Band bottom of a tetragonal array of quantum dots with space group P4/nmm

A particle in the infinite continuum has H = −∇²/(4π²) + V. The cell is spanned by perpendicular vectors of lengths 1, 1 and 0.8. With centres in fractional coordinates, V = −12 in balls of radius 0.19 centred at (1/4, 1/4, 0.35) and (3/4, 3/4, 0.65); V = −12 in balls of radius 0.15 centred at (0, 0, 0), (0, 1/2, 0), (1/2, 0, 0) and (1/2, 1/2, 0); and V = 0 elsewhere. Bound its least energy E₀.

Bounds are rounded outwards (lower ones down, upper ones up), and each term in a sum's upper bound is rounded up. Percentage widths come from the printed numbers.

The balls fill f = 2×(4π/3)×0.19³/0.8 ≈ 0.071827 and 4×(4π/3)×0.15³/0.8 ≈ 0.070686 of the cell. So ⟨V⟩ ≈ −1.7102, its variance is σ² ≈ 17.597, and −12 ≤ E₀ ≤ −1.71. Wave vectors are listed in the reciprocal basis, so exp(2πi G·r) is periodic for integers G = (h, j, l), and |G|² = h² + j² + 1.5625l². The ground state is periodic, and every wave but the constant has kinetic energy t = |G|² ≥ 1. Temple's bound fails, since 1 − 12 doesn't exceed ⟨V⟩. Capping all those t at 1 lowers H to 1 + V minus the projector on the constant. So E is a lower bound if 1 + V − E is positive, with harmonic mean at least 1. At E = −11.16 that mean is 1/(0.071827/0.16 + 0.070686/0.16 + 0.857487/12.16) ≈ 1.040.

The Fourier coefficients are V(G) = Σ V f F S, where F = 3(sin x − x cos x)/x³ at x = 2π|G| × radius, and S is the mean of exp(−2πi G·r) over the centres. Let w sum |V(G)|² over a set of equivalent G, so that by Parseval the w total σ². Among the first shells, it vanishes for (1, 0, 0) and (2, 1, 0). Off the constant, H ≥ t − 12, so by the Schur complement any E below −11 with Σ w/(t − 12 − E) ≤ ⟨V⟩ − E is a lower bound. Try E = −11.01, with F and w calculated from unrounded values:

G | count | t | x | F | S | w | w/(t − 0.99) ≤
(0, 0, 1) | 2 | 1.5625 | 1.49, 1.18 | 0.794, 0.868 | −0.588, 1 | 0.223 | 0.390
(1, 1, 0) | 4 | 2 | 1.69, 1.33 | 0.742, 0.833 | −1, 0 | 1.6383 | 1.623
(1, 0, 1) | 8 | 2.5625 | 1.91, 1.51 | 0.679, 0.790 | −0.809, 0 | 1.795 | 1.142
(1, 1, 1) | 8 | 3.5625 | 2.25, 1.78 | 0.576, 0.717 | 0.588, 0 | 0.6817 | 0.265
(2, 0, 0) | 4 | 4 | 2.39, 1.88 | 0.535, 0.687 | −1, 1 | 0.0595 | 0.020
(2, 0, 1) | 8 | 5.5625 | 2.82, 2.22 | 0.402, 0.586 | 0.588, 1 | 3.921 | 0.858

The remaining 9.2785, or 53% of σ², has t ≥ 6.25 and adds at most 1.764. The total, 6.062, is under ⟨V⟩ − E ≥ 9.299, so E₀ ≥ −11.01, which beats −11.16.

Now keep all waves below t = Λ, and write [g] for a function's matrix in them. Schur's bound subtracts ([V²] − [V]²)/(Λ − 12 − E) from [V]. Capping the kinetic energy at Λ replaces [V] by [1/(Λ + V − E)]⁻¹ − Λ + E, since a positive g is at least [1/g]⁻¹. Either way, E is a lower bound if t plus that matrix has no eigenvalue below E.

waves | Λ | Ritz (upper) | Schur | capped | width/(⟨V⟩ − E₀) | time
1 | 1 | −1.71 | −12.62 | −11.16 | 160% | 6 ms
19 | 3.56 | −3.87 | −12.52 | −9.39 | 93% | 10 ms
47 | 6.25 | −5.88 | −11.26 | −8.48 | 44% | 15 ms
153 | 13 | −7.48 | −8.38 | −7.93 | 7.6% | 48 ms
395 | 24.25 | −7.56 | −7.84 | −7.76 | 3.4% | 0.3 s
1011 | 45 | −7.618 | −7.699 | −7.687 | 1.2% | 2.8 s

So −7.687 ≤ E₀ ≤ −7.618. The table's percentages take ⟨V⟩ − E₀ as 5.9078. From 153 waves on, the width falls about as Λ^−1.5. The Ritz state has kinetic energy 3.3, and 91% and 0.19% of its weight in the two sets of balls, which fill 7.2% and 7.1%.

Second-order perturbation theory has Σw/t ≈ 0.143 + 0.819 + 0.700 + 0.191 + 0.015 + 0.705, plus at most 1.485. Its energy, in [−5.77, −4.28], is provably too high.

At other strengths:

V scaled by | ⟨V⟩ | capped, one wave | E₀ from 395 waves
−1 | 1.71 | 0.13 | [0.543, 0.579]
0.25 | −0.43 | −2.20 | [−0.750, −0.732]
1 | −1.71 | −11.16 | [−7.76, −7.56]
4 | −6.84 | −47.15 | [−42.92, −42.23]